Intermediate Hamiltonians for a Gaussian shell

In the continuum in three dimensions, H = −∇² + V(r) (ħ = 1, mass ½), with V(r) = −10e^(−(r − 1)²). Bound the lowest level E with ℓ = 0 and with ℓ = 1, by splitting off a solvable Coulomb Hamiltonian H₀ and projecting the rest on N functions. Errors, in brackets, are relative to the binding energy.

Bounds are rounded outwards (lower ones down, upper ones up), and the Sturmians' κ and Z in the safe direction. Errors come from the printed numbers.

Write H = H₀ + W with W > 0. By Cauchy–Schwarz, W ≥ Σ|i⟩(B⁻¹)ᵢⱼ⟨j| for any N functions, where Bᵢⱼ = ⟨i|1/W|j⟩. Bazley takes H₀'s lowest eigenstates, so the levels are bounded below by those of an N×N matrix, but capped at the first level of H₀ that is left out. Ritz's upper bound uses ⟨i|W|j⟩ in place of B⁻¹. Integrals and eigenvalues are enclosed in interval arithmetic, and errors are measured from the middle of a validated node count's interval. The tables give that matrix's lowest eigenvalue, the cap, and the resulting bounds.

For ℓ = 0, −6.89757 < E < −6.89756, and the next level is between −1.339 and −1.338. The base potential −12.6/r leaves W = 12.6/r − 10e^(−(r − 1)²). H₀'s levels begin −39.69, −9.9225 and −4.41, and its first two reduced radial functions are r e^(−63r/10) and (1 − 63r/20)r e^(−63r/20). In the first, ⟨1/W⟩ ≈ 0.0237289, whose inverse 42.1427 replaces ⟨W⟩ ≈ 73.7853. For N = 2, with normalized functions, B ≈ [[0.0237289, −0.0225466], [−0.0225466, 0.540060]] and B⁻¹ ≈ [[43.8835, 1.83206], [1.83206, 1.92813]].
N | matrix's lowest | cap | lower | Ritz | lower, next level
1 | 2.453 | −9.9225 | −9.93 (44%) | 34.1 (594%) | −9.93 (642%)
2 | −8.264 | −4.41 | −8.27 (20%) | −6.27 (9.1%) | −4.41 (229%)
3 | −8.103 | −2.480625 | −8.11 (18%) | −6.47 (6.2%) | −2.49 (86%)
4 | −8.007 | −1.5876 | −8.01 (16%) | −6.55 (5.0%) | −1.84 (37%)
6 | −7.921 | −0.81 | −7.93 (15%) | −6.61 (4.2%) | −1.83 (37%)
The cap sets the lower bound on E at N = 1.

The deeper base −34/r, tuned for N = 6, has the levels −289, −72.25 and −289/9. In its lowest state, ⟨1/W⟩ ≈ 0.002639663, whose inverse 378.836 replaces ⟨W⟩ ≈ 573.638. For N = 2, with normalized functions, B ≈ [[0.002639663, −0.001024015], [−0.001024015, 0.01143307]] and B⁻¹ ≈ [[392.473, 35.1523], [35.1523, 90.6140]].
N | matrix's lowest | cap | lower | Ritz | lower, next level
1 | 89.84 | −72.25 | −72.3 (948%) | 285 (4230%) | −72.3 (5300%)
2 | 5.72 | −289/9 | −32.2 (367%) | 11.8 (271%) | −32.2 (2310%)
3 | −5.561 | −289/16 | −18.1 (162%) | −4.21 (39%) | −18.1 (1250%)
4 | −6.9093 | −11.56 | −11.56 (68%) | −6.882 (0.23%) | −11.6 (767%)
6 | −6.9111 | −289/49 | −6.912 (0.21%) | −6.8882 (0.14%) | −5.90 (341%)
The cap sets the lower bound on E at N = 1, 2, 3 and 4.

Bound Coulomb states are not complete, but the Sturmians Sₙ, which are r e^(−κr) times Laguerre polynomials orthonormal in the weight 1/r, are. With a base −Z/r, they make H₀ + κ² diagonal, with entries 2κ(n + 1) − Z for n = 0, 1, …. Projecting W on Sₙ/r then proves E ≥ −κ² if that diagonal plus B⁻¹ is positive, and no omitted entry is negative. Any Z ≥ 12 keeps W positive, and Z is taken about as large as the omitted entries allow. The Ritz column uses its own κ, at which −κ² is its result. For N = 1, κ = 3.15 and Z = 12.6 give the entries −6.3 and 0, and B⁻¹ ≈ 9.02141 lifts the first to 2.7. For N = 2, κ = 2.66 and Z = 15.9 give the entries −10.58, −5.26 and 0.06. Then B ≈ [[0.0822857, −0.0265673], [−0.0265673, 0.132204]], and the sum [[2.41599, 2.61163], [2.61163, 2.82889]] has determinant 0.014.
N | κ | Z | lower | Sturmian Ritz | time
1 | 3.15 | 12.6 | −9.93 (44%) | −4.00 (42%) | 90 ms
2 | 2.66 | 15.9 | −7.08 (2.6%) | −6.40 (7.2%) | 0.3 s
3 | 2.6336 | 21 | −6.936 (0.56%) | −6.69 (3.0%) | 0.4 s
4 | 2.629 | 26 | −6.912 (0.21%) | −6.847 (0.73%) | 0.6 s
6 | 2.62664 | 36 | −6.8993 (0.025%) | −6.8911 (0.094%) | 1.0 s
From below, six Sturmians beat the best result with six bound states.

For ℓ = 1, −4.80923 < E < −4.80922. With the base −12.6/r, H₀'s levels begin −9.9225, −4.41 and −2.480625, and its first two reduced radial functions are r²e^(−63r/20) and (1 − 21r/20)r²e^(−21r/10). In the first, ⟨1/W⟩ ≈ 0.353470, whose inverse 2.82909 replaces ⟨W⟩ ≈ 11.2566. For N = 2, with normalized functions, B ≈ [[0.353470, −0.250869], [−0.250869, 0.535083]] and B⁻¹ ≈ [[4.23994, 1.98786], [1.98786, 2.80086]].
N | matrix's lowest | cap | lower | Ritz
1 | −7.093 | −4.41 | −7.10 (48%) | 1.34 (128%)
2 | −6.492 | −2.480625 | −6.50 (35%) | −3.75 (22%)
3 | −6.221 | −1.5876 | −6.23 (30%) | −4.14 (14%)
4 | −6.084 | −1.1025 | −6.09 (27%) | −4.29 (11%)
6 | −5.959 | −3969/6400 | −5.96 (24%) | −4.39 (8.7%)

The deeper base −30/r, tuned for N = 6, has the levels −56.25, −25 and −225/16. In its lowest state, ⟨1/W⟩ ≈ 0.01238416, whose inverse 80.7483 replaces ⟨W⟩ ≈ 106.123. For N = 2, with normalized functions, B ≈ [[0.01238416, −0.005565819], [−0.005565819, 0.03994136]] and B⁻¹ ≈ [[86.1433, 12.0040], [12.0040, 26.7095]].
N | matrix's lowest | cap | lower | Ritz
1 | 24.50 | −25 | −25.0 (420%) | 49.9 (1140%)
2 | −2.710 | −225/16 | −14.07 (193%) | −0.15 (97%)
3 | −4.80554 | −9 | −9.00 (87%) | −4.783 (0.55%)
4 | −4.81160 | −6.25 | −6.25 (30%) | −4.8007 (0.18%)
6 | −4.81212 | −225/64 | −4.8122 (0.062%) | −4.8047 (0.094%)
The cap sets the lower bound on E at N = 1, 2, 3 and 4.

With Sturmians, the entries are 2κ(n + 2) − Z. For N = 1, κ = 2.31 and Z = 13.7 give the entries −4.46 and 0.16, and B⁻¹ ≈ 4.51546 lifts the first to 0.055. For N = 2, κ = 2.219 and Z = 17.7 give the entries −8.824, −4.386 and 0.052. Then B ≈ [[0.10856905, −0.024612584], [−0.024612584, 0.099594611]], and the sum [[0.933373, 2.41132], [2.41132, 6.25061]] has determinant 0.020.
N | κ | Z | lower | Sturmian Ritz | time
1 | 2.31 | 13.7 | −5.34 (11%) | −3.88 (19%) | 90 ms
2 | 2.219 | 17.7 | −4.93 (2.5%) | −4.24 (12%) | 0.2 s
3 | 2.204 | 22 | −4.858 (1.0%) | −4.70 (2.3%) | 0.3 s
4 | 2.1964 | 26 | −4.825 (0.33%) | −4.70 (2.3%) | 0.5 s
6 | 2.19365 | 35 | −4.8122 (0.062%) | −4.799 (0.21%) | 1.2 s
From below, these Sturmians don't beat the best result with six bound states.